Weighted cluster bounds for the infinite-U Hubbard model on a chain with four-rings and four sites per cell at n = 1/4

Spin-½ electrons move on an infinite one-dimensional lattice with sites A, B, C and D in each cell, and the operators c are projected so that no site is doubly occupied. Each cell's bonds, with the far end's cell offset in brackets, are of four types:
  α: A–B, C–D
  β: A–C
  γ: B–D
  δ: D–B(1)
Coordination numbers are 2 for A and C, and 3 for B and D.

  H = −Σ_bonds t T_ij,

with T_ij = Σ_σ (c†_iσ c_jσ + h.c.) and n_i = n_i↑ + n_i↓. Here t = 1. There are n = 1/4 electrons per site, or 1 per cell, and e is the ground-state energy per site. How well do clusters of 2 to 10 sites bound e from below?

Bounds are rounded outwards (lower ones down, upper ones up), and levels are rounded down unless marked “about”; a tiny safety margin can shift even round values. Unless stated otherwise, gaps and percentages come from the printed numbers.

Single bonds. Sharing each site's terms equally among its bonds writes H − μ Σ n_i, with μ = −2.5, as a sum of two-site operators h.
  α, 2 per cell (1 = A, 2 = B): h = −T_12 + 1.25 n_1 + (5/6) n_2. With N = 0 to 2 electrons the lowest levels are 0, 25/24 − (1/24)√601 ≥ 0.0201 and 25/12.
  β, 1 per cell (1 = A, 2 = C): h = −T_12 + 1.25(n_1 + n_2). The levels are 0, 0.25 and 2.5.
  γ, 1 per cell (1 = B, 2 = D): h = −T_12 + (5/6)(n_1 + n_2). The levels are 0, −1/6 and 5/3.
  δ, 1 per cell (1 = D, 2 = B): the same h as γ.
A cell has ⟨Σ n_i⟩ = 1, so e ≥ [2 × (0) + 0 − 0.1667 − 0.1667 − 2.5]/4 ≥ −0.7084.

Upper bounds come from trial states. Uncorrelated sites, filled at random, have energy 0. A Fermi sea with one fixed spin direction on each site (a net spin of 0.12 per site) gives e ≤ −0.53869. Matrix-product states of bond dimension 16, 40 and 100 give e ≤ −0.54583, −0.54607 and −0.54609. A gap is the distance from a lower bound to −0.54609, relative to the energy 0.54609 gained over the uncorrelated sites.

Anderson's clusters. Averaging a ground state over the lattice's symmetries keeps its energy and gives equivalent terms equal means. The equivalent sites are A ~ C and B ~ D. So if a cluster operator h has the same total coefficient, for each type of term, as one cell of H − μ Σ n_i, then 4e − μ = ⟨h⟩, which is at least the lowest level λ of h over all sectors of particle number and Sᶻ. Each bound has its own best μ, and a cluster's means refer to a mixture of the lowest states of h with the right density. Several clusters (I, II, …) may share h, and then their λ add. In equal sharing, each of them counts once for every symmetric copy that it has per cell. The table gives the lower bound on e when each total is shared equally, and when the shares are optimized. Sites are named by position, so B1 is site B of cell 1.
row | sites | shape | bonds | largest sector | equal weights | optimized | gap | seconds
(a) | A0 B0 C0; B0 D0 B1; A0 B0 D0 | path; path; path | 1α 1β; 1γ 1δ; 1α 1γ | 6 | −0.71253 | −0.65237 | 19% | <0.1
(b) | B0 C0 D0 B1; A0 B0 C0 D0 | star; 4-ring | 1α 1γ 1δ; 2α 1β 1γ | 12 | −0.70474 | −0.62529 | 15% | <0.1
(c) | A0 B0 C0 D0 B1 | 4-ring, one dangling site | 2α 1β 1γ 1δ | 30 | −0.60497 | −0.58364 | 6.9% | <0.1
(d) | A0 B0 C0 D0 A1 B1 | 4-ring, two dangling sites | 3α 1β 1γ 1δ | 90 | −0.59997 | −0.57670 | 5.6% | <0.1
(e) | D0 A1 B1 C1 D1 B2 | 4-ring, two dangling sites | 2α 1β 1γ 2δ | 90 | −0.62305 | −0.57138 | 4.6% | <0.1
(f) | A0 B0 C0 D0 A1 B1 C1 | 4-ring, three dangling sites | 3α 2β 1γ 1δ | 210 | −0.59193 | −0.57612 | 5.5% | 0.2
(g) | A0 B0 C0 D0 A1 B1 D1 | 4-ring, three dangling sites | 3α 1β 2γ 1δ | 210 | −0.62645 | −0.57178 | 4.7% | 0.3
(h) | A0 B0 C0 D0 A1 B1 C1 D1 | two 4-rings | 4α 2β 2γ 1δ | 560 | −0.58778 | −0.57070 | 4.5% | 0.3
(i) | A0 B0 C0 D0 A1 B1 C1 D1 B2 | two 4-rings, one dangling site | 4α 2β 2γ 2δ | 1680 | −0.57986 | −0.55931 | 2.4% | 2
(j) | A0 B0 C0 D0 A1 B1 C1 D1 A2 B2 | two 4-rings, two dangling sites | 5α 2β 2γ 2δ | 4200 | −0.57300 | −0.55722 | 2.0% | 15
(k) | D0 A1 B1 C1 D1 A2 B2 C2 D2 B3 | two 4-rings, two dangling sites | 4α 2β 2γ 3δ | 4200 | −0.59164 | −0.55543 | 1.7% | 5
With equal weights (e), (g) and (k) each lose to some smaller cluster. Optimized, (e) with 6 sites beats every equal-weight row.

Number the sites as listed, from 1. Row (a) has bonds α 12, β 13 in I, γ 12, δ 23 in II and α 12, γ 23 in III. Its optimized weights, at μ = −2.41, round to
  h on I = −T_12 − T_13 + 2.41 n_1 + n_3 + 0.7 n_2.
  h on II = −0.52 T_12 − T_23 + 0.33 n_1 + 1.32 n_2 + 0.8 n_3.
  h on III = −T_12 − 0.48 T_23 + 1.41 n_1 + 1.19 n_2 + 0.48 n_3.
With 0, 1, 2, … electrons the lowest levels are about 0.000, −0.005, 0.86, 4.11 on I; 0.00, −0.197, 0.26, 2.45 on II; 0.000, 0.0003, 0.72, 3.08 on III. The proved minima give e ≥ [−0.00462 − 0.19670 − 0.00001 − 2.41]/4 ≥ −0.65284. A separate certificate, not shown, has less rounded coefficients, and its own minima over all particle numbers give −0.65237.

Row (d) has bonds α 12 34 56, β 13, γ 24, δ 46. Its optimized weights, at μ = −1.6, round to
  h = −0.4 T_12 − 1.09 T_34 − 0.51 T_56 − T_13 − T_24 − T_46 + 1.06 n_1 + 1.69 n_3 + 0.45 n_5 + 0.68 n_2 + 1.76 n_4 + 0.76 n_6.
The levels are about 0.00, −0.708, −0.706, −0.24, 0.86, 2.92, 6.40. The proved minimum gives e ≥ [−0.70759 − 1.6]/4 ≥ −0.57690. A separate certificate with less rounded coefficients gives −0.57670.

Row (e) has bonds α 23 45, β 24, γ 35, δ 13 56. Its optimized weights, at μ = −1.61, round to
  h = −2(T_23 + T_45)/2 − T_24 − T_35 − (T_13 + T_56)/2 + 3.22(n_2 + n_4)/2 + 0.47(n_1 + n_6)/2 + 2.75(n_3 + n_5)/2.
The levels are about 0.00, −0.677, −0.675, −0.35, 0.53, 2.91, 6.44. The proved minimum gives e ≥ [−0.67654 − 1.61]/4 ≥ −0.57164. A separate certificate with less rounded coefficients gives −0.57138.

Row (i) has bonds α 12 34 56 78, β 13 57, γ 24 68, δ 46 89. In its certificate, at μ = −1.41, h is the sum over rows of the coefficient times the average of the operators.
operators | equal share | mean at equal shares (uncertified) | optimized coefficient, rounded
T_ij on α bonds, total −2:
  T_12 | 1/4 | 0.46 | −0.1
  T_34 | 1/4 | 0.48 | −0.64
  T_56 | 1/4 | 0.46 | −0.81
  T_78 | 1/4 | 0.52 | −0.45
T_ij on β bonds, total −1:
  T_13 | 1/2 | 0.41 | −0.39
  T_57 | 1/2 | 0.40 | −0.61
T_ij on γ bonds, total −1:
  T_24 | 1/2 | 0.54 | −0.32
  T_68 | 1/2 | 0.55 | −0.68
T_ij on δ bonds, total −1:
  T_46 | 1/2 | 0.42 | −0.73
  T_89 | 1/2 | 0.40 | −0.27
n_i on A and C, total 2.82:
  n_1 | 1/4 | 0.22 | 0.28
  n_3 | 1/4 | 0.21 | 0.78
  n_5 | 1/4 | 0.21 | 1.04
  n_7 | 1/4 | 0.22 | 0.72
n_i on B and D, total 2.82:
  n_2 | 1/5 | 0.27 | 0.11
  n_4 | 1/5 | 0.34 | 0.84
  n_6 | 1/5 | 0.33 | 1.13
  n_8 | 1/5 | 0.37 | 0.68
  n_9 | 1/5 | 0.12 | 0.06
The levels are about 0.00, −0.60, −0.828, −0.825, −0.72, −0.38, 0.29, 1.61, 3.18, 5.64. The proved minimum gives e ≥ [−0.82842 − 1.41]/4 ≥ −0.55961. A separate certificate with less rounded coefficients gives −0.55931. Equal weights let ⟨n_8⟩ exceed ⟨n_9⟩ by 0.25, and the optimum brings both to about 0.29.

Reweighting (i) gains 0.02055, or 61% of its gap at equal weights. By the unrounded bounds of separate runs, reweighting only n_i gives 61% of that gain and only T_ij gives 3%.

The gap 0.01322 of (i) splits among the terms of H by the difference of their uncertified means:
term | coefficient per site | mean in the bound | in the best trial state | part of the gap
T_ij on α bonds | −0.5 | 0.4533 | 0.4594 | −0.0031
T_ij on β bonds | −0.25 | 0.3917 | 0.4161 | −0.0061
T_ij on γ bonds | −0.25 | 0.5014 | 0.4888 | 0.0032
T_ij on δ bonds | −0.25 | 0.4375 | 0.3608 | 0.0192

Result: −0.55543 ≤ e ≤ −0.54609, a gap of 1.7%. The lower bound comes from row (k), by a separate certificate that is not shown. The best mean-field energy found, −0.53869, is too high by 0.00740 to 0.01674.